Consistent marginals for the spin-1 XX comb with biquadratic exchange

Each cell n ∈ ℤ has spins aₙ and bₙ of length 1 (ħ = 1), and

H = Σₙ [−(aˣₙaˣₙ₊₁ + aʸₙaʸₙ₊₁) + 2 (aˣₙbˣₙ + aʸₙbʸₙ) − 0.5 (aₙ·aₙ₊₁)²].

Bound the ground-state energy per cell, e, by requiring a cluster's density matrix to look translation invariant.

Gaps and percentages come from the printed, rounded numbers, unless stated otherwise.

On the consecutive sites a₁, b₁, a₂, sharing each term equally among its copies gives

K = −(aˣ₁aˣ₂ + aʸ₁aʸ₂) + 2 (aˣ₁bˣ₁ + aʸ₁bʸ₁) − (1/2) (a₁·a₂)²,

whose translates add up to H. The sectors of K begin at −4.19971 for total Sᶻ = 0 (7 states), −3.954 for ±1 (6), −2.736 for ±2 (3) and −0.5 for ±3 (1). The lowest is a root of 8λ⁴ + 28λ³ − 74λ² − 183λ + 122. So e ≥ −4.1998 (bounds are verified and rounded outwards). Averaged over translations, the true state has the same reduced density matrix (marginal) on a₁ and a₂, and minimizing ⟨K⟩ under that condition raises the bound to −4.1561. To see what matters, each row below requires one more operator to have the same mean on all its copies in the cluster. Each was picked for its gain and simplicity, from up to 13 tried at that step.

operator | copies' means in the previous optimal density matrix | e ≥ | part of the full gain so far
(aᶻₙ)² | 0.50, 0.35 | −4.1561 | 100%

The multipliers of these conditions add terms that cancel between translates. Rounded, they give the certificate

K′ = −(aˣ₁aˣ₂ + aʸ₁aʸ₂) + 2 (aˣ₁bˣ₁ + aʸ₁bʸ₁) − 0.5 (a₁·a₂)² + 0.5 (aᶻ₁)² − 0.5 (aᶻ₂)².

On |1, 0, −1⟩, |1, −1, 0⟩, |0, 1, −1⟩, |0, 0, 0⟩, |0, −1, 1⟩, |−1, 1, 0⟩, |−1, 0, 1⟩ the matrix is [[−1, 0, 2, −0.5, 0, 0, −0.5], [0, 0, 0, 2, −1, 0, 0], [2, 0, −1, 0, 0, −1, 0], [−0.5, 2, 0, −1, 0, 2, −0.5], [0, −1, 0, 0, −1, 0, 2], [0, 0, −1, 2, 0, 0, 0], [−0.5, 0, 0, −0.5, 2, 0, −1]]. The sectors of K′ begin at −4.1564 for total Sᶻ = 0, −4.089 for ±1, −2.962 for ±2 and −0.5 for ±3. The lowest is a root of 2λ⁴ + 7λ³ − 19λ² − 51λ + 22. So e ≥ −4.1564. The last row's −4.1561 uses the multipliers before rounding, in a separate certificate.

On a₁…a₃, equal shares give −4.0500, and equal marginals on a₁b₁a₂ and a₂b₂a₃ give −3.9673.

operator | copies' means in the previous optimal density matrix | e ≥ | part of the full gain so far | lost if only this row is dropped (from unrounded values)
aˣₙaˣₙ₊₁ + aʸₙaʸₙ₊₁ | 0.82, 1.14 | −4.0123 | 46% | 2%
aᶻₙbᶻₙ(aᶻₙ₊₁)² | −0.15, −0.03 | −3.9842 | 80% | 2%
(bₙ·aₙ₊₁)² | 1.96, 2.15 | −3.9791 | 86% | 1%
aˣₙbˣₙ + aʸₙbʸₙ | −1.266, −1.245 | −3.9775 | 88% | 3%
(aᶻₙ)² | 0.480, 0.503, 0.477 | −3.9763 | 89% | 3%
aᶻₙaᶻₙ₊₁ | −0.083, −0.101 | −3.9754 | 90% | 5%
bˣₙaˣₙ₊₁ + bʸₙaʸₙ₊₁ | −0.919, −0.949 | −3.9717 | 95% | 4%

Rounded, the multipliers of these conditions give

K″ = −0.3 (aˣ₁aˣ₂ + aʸ₁aʸ₂) − 0.7 (aˣ₂aˣ₃ + aʸ₂aʸ₃) + 0.76 (aˣ₁bˣ₁ + aʸ₁bʸ₁) + 1.24 (aˣ₂bˣ₂ + aʸ₂bʸ₂) − 0.25 (a₁·a₂)² − 0.25 (a₂·a₃)² − 0.18 aᶻ₁bᶻ₁(aᶻ₂)² + 0.18 aᶻ₂bᶻ₂(aᶻ₃)² − 0.04 (b₁·a₂)² + 0.04 (b₂·a₃)² − 0.04 (aᶻ₁)² + 0.12 (aᶻ₂)² − 0.08 (aᶻ₃)² + 0.26 aᶻ₁aᶻ₂ − 0.26 aᶻ₂aᶻ₃ + 0.24 (bˣ₁aˣ₂ + bʸ₁aʸ₂) − 0.24 (bˣ₂aˣ₃ + bʸ₂aʸ₃).

The lowest sectors of K″ begin at −3.9737 for total Sᶻ = 0, −3.967 for ±1 and −3.714 for ±2. So e ≥ −3.9737. The last row's −3.9717 uses the multipliers before rounding, and the full −3.9673 uses all the conditions, in separate certificates.

Matrix-product states of bond dimension χ give e ≤ −3.825 (χ = 2), −3.883 (χ = 4), −3.890 (χ = 8) and −3.892 (χ = 16 to 32). The best product state found has −3.500, so the correlation energy is about 0.392. The table's three lower bounds impose no condition, equal means for the terms of H, and equal marginals. The gap from the third to −3.892 is given relative to the correlation energy.

best cluster tried of each length | states | no condition | terms of H | marginals | gap | time
a₁b₁a₂ | 27 | −4.1998 | −4.1998 | −4.1561 | 67% | 0.07 s
a₁…b₂ | 81 | −4.085 | −4.085 | −4.085 | 49% | 0.1 s
a₁…a₃ | 243 | −4.0500 | −4.006 | −3.9673 | 19% | 0.3 s
a₁…b₃ | 729 | −3.996 | −3.973 | −3.964 | 18% | 1 s

Hence −3.964 ≤ e ≤ −3.892. The lower bound comes from the marginals on a₁…b₃, by a separate certificate that is not printed. On a₁…b₃, operators outside H close 11% of the gap left at −3.973.

uncertified mean | optimum on 3 spins | on 6 | trial state
aˣₙaˣₙ₊₁ + aʸₙaʸₙ₊₁ | 1.224 | 0.935 | 0.862
aˣₙbˣₙ + aʸₙbʸₙ | −1.209 | −1.259 | −1.256
(aₙ·aₙ₊₁)² | 1.029 | 1.021 | 1.038
(aᶻₙ)² | 0.481 | 0.496 | 0.494

The optimum has entropy under 0.01 bits on a₁b₁a₂ but 1.48 on a₁, a drop that no translation-invariant state can have. On a₁…b₃ the drop is 1.3 bits.

With coefficient g on O = (aₙ·aₙ₊₁)², equal marginals within a₁…b₃ and freshly optimized trial states with χ ≤ 16 give:

g | e ≥ | e ≤ | product state | gap | ⟨O⟩ at the optimum | in the trial state
−0.25 | −3.709 | −3.634 | −3.250 | 20% | 1.014 | 1.024
−0.5 | −3.964 | −3.892 | −3.500 | 18% | 1.021 | 1.037
−0.75 | −4.220 | −4.154 | −3.750 | 16% | 1.035 | 1.072
−1 | −4.483 | −4.430 | −4.000 | 12% | 1.074 | 1.146
−1.5 | −5.134 | −5.101 | −4.500 | 5.5% | 1.782 | 1.653